Ternary alloy on the stacked triangular lattice: how to share the energy among clusters

The infinite stacked triangular lattice consists of the integer points (x, y, z), with metric R² = x² + xy + y² + 2z². Each site holds an atom X, Y or Z. An X or Y has the energy −μ, and a pair of them has V, labelled by its symmetry class and species. Z has no energy.

class | R² | example | pairs per site
1 | 1 | (0,0,0) to (1,0,0) | 3
2 | 2 | (0,0,0) to (0,0,1) | 1

Bound the ground-state energy per site, E₀, for (V₁_XX, V₁_YY, V₁_XY, V₂_XX, V₂_YY, V₂_XY, μ_X, μ_Y) = (5, −2, 4, 4, 4, −1, 12, 2), (12, 10, 4, 5, −3, 2, 30, 17) and (4, 3, 1, −2, −1, 1, 8, 2).

With θ and P the fractions of sites and of ordered pairs that hold those species, the energy per site is E = 3V₁_XX P₁_XX + 3V₁_YY P₁_YY + 6V₁_XY P₁_XY + V₂_XX P₂_XX + V₂_YY P₂_YY + 2V₂_XY P₂_XY − μ_X θ_X − μ_Y θ_Y. If a cluster's energy ε averages to E over its symmetry images, then E₀ ≥ min ε. Equal shares divide each coefficient by the number of such terms in the cluster. Optimized shares, from a linear program, move weight between terms that are congruent under the lattice's symmetries. Consistent marginals also allow differences of congruent products that are not in H, which average to zero too. Every bound is checked exactly on all states. The clusters need not be nested, and a site's letter also stands for its value.

sites | cluster | terms in θ_X, θ_Y, P₁_XX, P₁_YY, P₁_XY, P₂_XX, P₂_YY, P₂_XY | states up to symmetry
4 | a (0,0,0), b (1,0,0), c (0,0,1), d (1,0,1) | 4, 4, 2, 2, 4, 2, 2, 4 | 27
6 | a (0,0,0), b (1,0,0), c (0,1,0), d (0,0,1), e (1,0,1), f (0,1,1) | 6, 6, 6, 6, 12, 3, 3, 6 | 92
8 | a (0,0,0), b (1,0,0), c (0,1,0), d (1,1,0), e (0,0,1), f (1,0,1), g (0,1,1), k (1,1,1) | 8, 8, 10, 10, 20, 4, 4, 8 | 1053

The 4-site cluster can be checked by hand. The table below lists its states up to symmetry, with their sums of the terms in θ_X, θ_Y, P₁_XX, P₁_YY, P₁_XY, P₂_XX, P₂_YY, P₂_XY, and their energies.
For (5, −2, 4, 4, 4, −1, 12, 2), equal shares for (θ_X, θ_Y, P₁_XX, P₁_YY, P₁_XY, P₂_XX, P₂_YY, P₂_XY) are (−3, −1/2, 15/2, −3, 6, 2, 2, −1/2), which gives ε₁ ≥ −15/2.
For (12, 10, 4, 5, −3, 2, 30, 17), equal shares are (−15/2, −17/4, 18, 15, 6, 5/2, −3/2, 1), which gives ε₂ ≥ −15.
For (4, 3, 1, −2, −1, 1, 8, 2), equal shares are (−2, −1/2, 6, 9/2, 3/2, −1, −1/2, 1/2), which gives ε₃ ≥ −5.

abcd | sums of its terms | 2ε₁ | 4ε₂ | 2ε₃
ZZZZ | 0, 0, 0, 0, 0, 0, 0, 0 | 0 | 0 | 0
ZZZX | 1, 0, 0, 0, 0, 0, 0, 0 | −6 | −30 | −4
ZZZY | 0, 1, 0, 0, 0, 0, 0, 0 | −1 | −17 | −1
ZZXX | 2, 0, 1, 0, 0, 0, 0, 0 | 3 | 12 | 4
ZZXY | 1, 1, 0, 0, 1, 0, 0, 0 | 5 | −23 | −2
ZZYY | 0, 2, 0, 1, 0, 0, 0, 0 | −8 | 26 | 7
ZXZX | 2, 0, 0, 0, 0, 1, 0, 0 | −8 | −50 | −10
ZXZY | 1, 1, 0, 0, 0, 0, 0, 1 | −8 | −43 | −4
ZXXZ | 2, 0, 0, 0, 0, 0, 0, 0 | −12 | −60 | −8
ZXXX | 3, 0, 1, 0, 0, 1, 0, 0 | 1 | −8 | −2
ZXXY | 2, 1, 0, 0, 1, 0, 0, 1 | −2 | −49 | −5
ZXYZ | 1, 1, 0, 0, 0, 0, 0, 0 | −7 | −47 | −5
ZXYX | 2, 1, 0, 0, 1, 1, 0, 0 | 3 | −43 | −8
ZXYY | 1, 2, 0, 1, 0, 0, 0, 1 | −15 | 0 | 4
ZYZY | 0, 2, 0, 0, 0, 0, 1, 0 | 2 | −40 | −3
ZYXX | 2, 1, 1, 0, 0, 0, 0, 1 | 1 | −1 | 4
ZYXY | 1, 2, 0, 0, 1, 0, 1, 0 | 8 | −46 | −4
ZYYZ | 0, 2, 0, 0, 0, 0, 0, 0 | −2 | −34 | −2
ZYYX | 1, 2, 0, 0, 1, 0, 0, 1 | 3 | −36 | −2
ZYYY | 0, 3, 0, 1, 0, 0, 1, 0 | −5 | 3 | 5
XXXX | 4, 0, 2, 0, 0, 2, 0, 0 | 14 | 44 | 4
XXXY | 3, 1, 1, 0, 1, 1, 0, 1 | 11 | 3 | 1
XXYY | 2, 2, 1, 1, 0, 0, 0, 2 | −7 | 46 | 13
XYXY | 2, 2, 0, 0, 2, 1, 1, 0 | 18 | −42 | −7
XYYX | 2, 2, 0, 0, 2, 0, 0, 2 | 8 | −38 | −2
XYYY | 1, 3, 0, 1, 1, 0, 1, 1 | 0 | 1 | 5
YYYY | 0, 4, 0, 2, 0, 0, 2, 0 | −8 | 40 | 12

For (5, −2, 4, 4, 4, −1, 12, 2), take species X where 2x − 2y + 3z ≡ 0 mod 6; species Z for 2, 4; otherwise species Y (6-site cell). Its moments (θ_X, θ_Y, P₁_XX, P₁_YY, P₁_XY, P₂_XX, P₂_YY, P₂_XY) are (1/6, 1/2, 0, 1/2, 0, 0, 0, 1/6), so E₀ ≤ −19/3. The table gives a lowest state of each cluster under equal shares, and its lower bounds. Gaps, in brackets, are relative to the ordering energy (a uniformly random configuration’s energy minus this one’s), −1/3 + 19/3 = 6. Consistent marginals gain nothing over optimized shares on these clusters. An entry “same” repeats the bound to its left.

sites | lowest state | equal | optimized
4 | ZXYY | −15/2 (19%) | same
6 | ZZXYYY | −19/3 | same
8 | XZZXYYYY | −15/2 (19%) | −19/3

So E₀ = −19/3. On 8 sites equal shares pick XZZXYYYY, which, averaged over the cluster's symmetries, gives ⟨bˣ⟩ = 0 but ⟨aˣ⟩ = 1/2 (aˣ is 1 if a holds X, and otherwise 0), although these are congruent.

For (12, 10, 4, 5, −3, 2, 30, 17), take species Y where 2x − 2y + 3z ≡ 0, 3 mod 6; species X for 1, 2; otherwise species Z (6-site cell). Its moments are (1/3, 1/3, 0, 0, 1/6, 0, 1/3, 0), so E₀ ≤ −38/3. Gaps, in brackets, are relative to the ordering energy, −5 + 38/3 = 23/3. Consistent marginals gain nothing over optimized shares on these clusters.

sites | lowest state | equal | optimized
4 | ZXXZ | −15 (30%) | same
6 | ZXYXZY | −38/3 | same
8 | XZYXXZYX | −127/10 (0.43%) | −38/3

So E₀ = −38/3.

For (4, 3, 1, −2, −1, 1, 8, 2), take species X where x − y ≡ 0 mod 3; otherwise species Z (3-site cell). Its moments are (1/3, 0, 0, 0, 0, 1/3, 0, 0), so E₀ ≤ −10/3. Gaps, in brackets, are relative to the ordering energy, −4/9 + 10/3 = 26/9. Consistent marginals gain nothing over optimized shares on these clusters.

sites | lowest state | equal | optimized
4 | ZXZX | −5 (58%) | same
6 | ZZXZZX | −10/3 | same
8 | XZZXXZZX | −5 (58%) | −10/3

So E₀ = −10/3.

The linear programs for the two largest clusters took 0.04 s on 6 sites and 0.6 s on 8 sites.